Partition function of an Ising ferromagnet on a random cubic graph

Spins σ = ±1 on sites a to h have H = −ΣJσσ′ over 12 bonds.
J = 1: ae, bd, bh, cd, ce, fh
J = 2: ag, cf
J = 3: ah, bg, dg, ef
Bound ln Z at kT = 3.

Bounds are rounded outwards (lower ones down, upper ones up), and the gaps between them come from the printed numbers.

As a trial state, keep only the tree ag, ah, bg, cf, dg, ef, fh. Correlations multiply along it, with t₁ = tanh(1/3) = 0.3215, t₂ = tanh(2/3) = 0.5828 and t₃ = tanh(1) = 0.7616, so the other bonds' J⟨σσ⟩ are: ae via hf, t₁t₃²; bd via g, t₃²; bh via ga, t₂t₃²; cd via fhag, t₁t₂²t₃²; ce via f, t₂t₃. Gibbs–Bogoliubov adds (t₂t₃ + t₃² + t₁t₃² + t₂t₃² + t₁t₂²t₃²)/T to 8 ln 2 + 2 ln cosh(2/3) + 4 ln cosh(1) + ln cosh(1/3), so ln Z ≥ 8.287. Retuning the tree's correlations gives 8.499, with fh moving most, to 0.65.

If a random tree contains each bond with probability ρ, then H is the mean of tree models with couplings J/ρ, and convexity bounds ln Z from above. With the two trees
ae, ah, bd, bg, cd, ce, ef
ag, bg, bh, cf, dg, ef, fh
equally likely, ln Z ≤ 8 ln 2 + 3 ln cosh(2/3) + ln cosh(4/3) + ln cosh(2) + 2 ln cosh(1) ≤ 9.068. Weighting all spanning trees by Π|J| makes ρ = |J| times the effective resistance: it runs from about 0.35 on bd to about 0.75 on ah. The unrounded values give 8.979.

Any n sites can hold Σρ ≤ n − 1, and within that limit the best ρ evens out |J|/ρ. Taking the densest part each time, and then contracting it, gives bd, bg, dg, with Σ|J| = 7 for two tree bonds; then the rest, with Σ|J| = 15 for five tree bonds. So ln Z ≤ 8 ln 2 + 2 ln cosh(7/6) + 5 ln cosh(1) ≤ 8.847, whatever the signs.

Splitting Z by the relative signs of some spins merges them into one, which feels the sum of their fields. Each line bounds one branch's ln Z with its own best ρ, after any constant ΣJσσ′/T among the merged spins.
a = b: field d + e + 5g + 4h; 7 ln 2 + ln cosh(5/3) + 2 ln cosh(4/3) + 3 ln cosh(1) ≤ 8.577
a = −b: field −d + e − g + 2h; 7 ln 2 + 3 ln cosh(1) + 3 ln cosh(7/9) ≤ 6.982
a = b = c: field 2d + 2e + 2f + 5g + 4h; 6 ln 2 + 2 ln cosh(5/3) + 3 ln cosh(4/3) ≤ 8.2982
a = b = −c: field −2f + 5g + 4h; 6 ln 2 + ln cosh(5/3) + ln cosh(4/3) + 3 ln cosh(1) ≤ 7.1762
a = −b = c: field 2e + 2f − g + 2h; 6 ln 2 + 2 ln cosh(7/6) + 2 ln cosh(1) + ln cosh(1/3) ≤ 6.2132
a = −b = −c: field −2d − 2f − g + 2h; 6 ln 2 + 3 ln cosh(1) + 2 ln cosh(5/6) ≤ 6.0867
a = b = c = f: field 2d + 5e + 5g + 5h; 2/3 + 5 ln 2 + 4 ln cosh(5/3) ≤ 8.167
a = b = c = −f: field 2d − e + 5g + 3h; −2/3 + 5 ln 2 + 2 ln cosh(5/3) + ln cosh(1) + ln cosh(1/3) ≤ 5.305
a = b = −c = f: field 3e + 5g + 5h; −2/3 + 5 ln 2 + 2 ln cosh(5/3) + 2 ln cosh(1) ≤ 5.684
a = b = −c = −f: field −3e + 5g + 3h; 2/3 + 5 ln 2 + ln cosh(5/3) + 3 ln cosh(1) ≤ 6.443
a = −b = c = f: field 5e − g + 3h; 2/3 + 5 ln 2 + ln cosh(5/3) + 2 ln cosh(1) + ln cosh(1/3) ≤ 6.064
a = −b = c = −f: field −e − g + h; −2/3 + 5 ln 2 + ln cosh(1) + 3 ln cosh(1/3) ≤ 3.397
a = −b = −c = f: field −2d + 3e − g + 3h; −2/3 + 5 ln 2 + 4 ln cosh(1) ≤ 4.535
a = −b = −c = −f: field −2d − 3e − g + h; 2/3 + 5 ln 2 + 3 ln cosh(1) + ln cosh(1/3) ≤ 5.489
The table sums Z over these branches and those of further splits, giving each its own retuned tree for the lower bound. The spins are picked greedily for the upper bound, in an untimed search. Gaps are relative to ln Z − 8 ln 2, which by enumeration is 3.039.
spins merged | ln Z ≥ | ln Z ≤ | gap | time
ab | 8.523 | 8.762 | 7.9% | 0.07 s
abc | 8.565 | 8.743 | 5.9% | 0.09 s
abcf | 8.581 | 8.602 | 0.69% | 0.07 s
abcfd | 8.584 | 8.585 | 0.033% | 0.02 s

Of two rings of 3 bonds, none is frustrated; of two rings of 4 bonds, none is frustrated. Enumeration gives the levels −22 (×2), −16 (×2), −14 (×4), −12 (×12), … and ln Z = 8.584. Bethe's choice ρ = 1 gives 8.023, which the bounds already show to be too low. At other temperatures, without branching, ln Z is bounded as follows.
T | tree ≥ | exact | reweighted ≤
12 | 5.71 | 5.73 | 5.79
6 | 6.24 | 6.30 | 6.47
3/2 | 15.39 | 15.40 | 15.47
3/4 | 30.02 | 30.03 | 30.03